A wire with seven sharp bends

A hard-walled strip of width 1 has mitred corners. Its centre line comes from infinity, turns 90° left at A, runs 2, turns 30° right at B, runs 1, turns 90° right at C, runs 3, turns 60° left at D, runs 1, turns 60° right at E, runs 1.5, turns 45° right at F, runs 2, turns 90° left at G, and goes on for ever. Bound the eigenvalues λₙ of −∇² below the continuum's edge π².

Bounds are rounded outwards (lower ones down, upper ones up). Gaps and binding energies come from the printed numbers.

Let the two leads start 1/4 beyond the first and last inner corners. Cut each lead off. A hard wall at the cut raises the levels. A Robin wall with the coefficient κ = √(t − ε), where t is that lead's threshold, can only lower any level that lies below the energy ε. With ε at the edge, finite elements (Lehmann–Goerisch from below, Ritz from above) bracket the count:

lead kept, in widths | Robin levels ≥ | hard levels ≤ | count | time
0 | 8.692, 8.713, 9.189, 9.571, 10.62 | 9.097, 9.492, 10.05 | 2 to 4 | 0.4 s
1/2 | 8.905, 8.963, 9.234, 9.578, 10.59 | 9.061, 9.358, 9.595, 9.734, 10.76 | 4 | 0.4 s
3/2 | 8.988, 9.100, 9.299, 9.588, 10.46 | 9.014, 9.174, 9.371, 9.616, 10.65 | 4 | 0.4 s

Putting ε at each level gives the lower bounds below, and trial tails that decay at the rate κ give the upper ones. Binding is the edge minus the upper bound.

n | κ | lower | upper | binding/edge | gap/binding
1 | 0.9313 | 9.00129 | 9.00176 | 8.79% | 0.054%
2 | 0.8568 | 9.13415 | 9.13505 | 7.44% | 0.12%
3 | 0.7346 | 9.32876 | 9.32954 | 5.47% | 0.14%
4 | 0.521 | 9.59751 | 9.59791 | 2.75% | 0.15%

So exactly four levels lie below the edge. By the same method, a lone bend has its lowest level in [9.8597, 9.8599] at 30°, [9.8208, 9.8210] at 45°, [9.7195, 9.7199] at 60° and [9.1690, 9.1702] at 90°. So by the upper bounds λ₁ binds 1.24 times as strongly as the sharpest bend alone. The table gives the trial probabilities (uncertified).

n | AB | BC | CD | DE | EF | FG | both ends
1 | 30.8% | 23.6% | 26.3% | 0.7% | 0.4% | 0.2% | 18.0%
2 | 0.6% | 0.1% | 0.7% | 1.8% | 5.9% | 46.7% | 44.2%
3 | 21.0% | 11.4% | 26.7% | 3.5% | 1.6% | 0.9% | 34.9%
4 | 1.9% | 5.7% | 21.2% | 31.0% | 26.3% | 4.0% | 9.9%